The ground-state spin of Mn₁₅ as a ring of 5 linked triangles

Sites 1, 3, 4, 6, 7, 9, 10, 12, 13, 15 are Mn³⁺ (s = 2); sites 2, 5, 8, 11, 14 are Mn²⁺ (s = 5/2). H = Σ J Sᵢ·Sⱼ over 20 bonds (model values, cm⁻¹):
J = 20 on 1–3, 1–15, 3–4, 4–6, 6–7, 7–9, 9–10, 10–12, 12–13, 13–15
J = 6 on 1–2, 2–3, 4–5, 5–6, 7–8, 8–9, 10–11, 11–12, 13–14, 14–15
Without diagonalizing, which total spin from 1/2 to 65/2 has the least energy E(S)? M is the total Sᶻ.

Bounds are rounded outwards (lower ones down, upper ones up). Differences and the percentage come from the printed bounds.

Lieb–Mattis fails on the loop 1–2–3–1, with its 3 antiferromagnetic bonds. A best collinear state turns 3, 6, 9, 12, 15 down and frustrates 1–2, 4–5, 7–8, 10–11, 13–14, for an energy −1100 + 2×150 = −800 and |M| = 25/2. Others tie with it at |M| = 5/2 and 15/2. A matrix-product state certifies E(1/2) ≤ −983.39. Any sector with a lower bound above that is out.

Split H − 27M into solvable pieces and their symmetry images, whose minima add up to a lower bound. S(A) sums the spins on the sites A, and a ⊗ b → c gives the sizes of two spins and of their sum. M′ is a piece's own M:
  6 S₁·S₁₅ − 6M′ is least at 2 ⊗ 2 → 0: 6×(−6) − 6×0 = −36; likewise S₃·S₄, S₆·S₇, S₉·S₁₀ and S₁₂·S₁₃
  7 S₁·S(3,15) is least at 2 ⊗ 4 → 2: 7×(−10) = −70 [10 images]
  3 S(1,2,3)² − 21M′ is least at spin 5/2: 3×8.75 − 21×(5/2) = −26.25; likewise S(4,5,6)², S(7,8,9)², S(10,11,12)² and S(13,14,15)²
Bonds in several pieces get their full J: 2×7 + 6 = 20 on 1–3, 1–15 (and bonds equivalent by symmetry). The pieces' fields total 21 + 6 = 27 on 1, 3, 4, 6, 7, 9, 10, 12, 13, 15; 21 on 2, 5, 8, 11, 14. The field missing on single spins costs at most 5×6×(5/2) = 75. Subtract the squares' s(s+1) terms, 311.25. The sum is −5×36 − 10×70 − 5×26.25 − 75 − 311.25 = −1397.5, so at M = S, E(S) ≥ −1397.5 + 27S. That reaches −983.39 at S ≈ 15.34, and excludes S ≥ 31/2.

A moment bound minimizes ⟨H⟩ requiring only ⟨O†O⟩ ≥ 0 for spin polynomials O of a given degree (at degree 3, scalars and vectors on connected sites), and that S² acts as S(S+1) in the moments used. Optimality adds two facts about a sector's lowest state: ⟨[H, Sᵢ·Sⱼ×Sₖ]⟩ = 0, and ⟨[O, [H, O]]⟩ ≥ 0 for O = Σ c Sᵢ·Sⱼ. Certified bounds on E(S) (costs are for S = 1/2), with a dash where one wasn't run:
S | multiplets | degree 1 (14 moments, <0.1 s) ≥ | degree 2 (609, 1 s) ≥ | + optimality (609, 2 s) ≥ | + degree 3 (1288, 4 s) ≥ | trial ≤
1/2 | 1.4×10⁸ | −1239.29 | −1001.11 | −999.16 | −991.49 | −983.39
3/2 | 2.7×10⁸ | −1238.93 | −1000.81 | −998.89 | −991.31 | −983.34
5/2 | 3.7×10⁸ | −1238.32 | −1000.28 | −998.39 | −990.93 | −983.31
7/2 | 4.5×10⁸ | −1237.48 | −999.53 | −997.65 | −990.33 | −982.30
9/2 | 5.0×10⁸ | −1236.39 | −998.55 | −996.67 | −989.49 | −980.91
11/2 | 5.2×10⁸ | −1235.06 | −997.29 | −995.42 | −988.42 | −979.80
13/2 | 5.1×10⁸ | −1233.49 | −995.71 | −993.85 | −987.09 | −979.30
15/2 | 4.7×10⁸ | −1231.68 | −993.78 | −991.93 | – | −977.47
17/2 | 4.2×10⁸ | −1229.62 | −991.51 | −989.63 | – | −975.73
19/2 | 3.6×10⁸ | −1227.33 | −988.83 | −986.93 | – | −973.23
21/2 | 2.9×10⁸ | −1224.79 | −985.71 | −983.75 | – | –
23/2 | 2.3×10⁸ | −1222.01 | −981.32 | – | – | –
25/2 | 1.8×10⁸ | −1218.99 | −970.60 | – | – | –
27/2 | 1.3×10⁸ | −1211.63 | −946.43 | – | – | –
29/2 | 8.9×10⁷ | −1196.27 | −913.71 | – | – | –
The spins not listed are already excluded.

Degree 1 removes none; degree 2 removes S = 23/2 to 29/2; optimality removes none; degree 3 removes none. E(1/2) is enclosed to 8.1 cm⁻¹ (0.82% of 983.39). The bounds don't decide among S = 1/2 to 21/2. The trial energy for S = 3/2 is 0.05 cm⁻¹ above that for 1/2, and E(3/2) is enclosed to 7.97.

Uncertified, symmetrized ⟨Sᵢ·Sⱼ⟩ at S = 1/2 in the last relaxation (trial state in brackets), for one bond of each symmetry class: −1.17 (−0.95) on 1–2, −4.41 (−4.46) on 1–3, −4.81 (−4.80) on 1–15.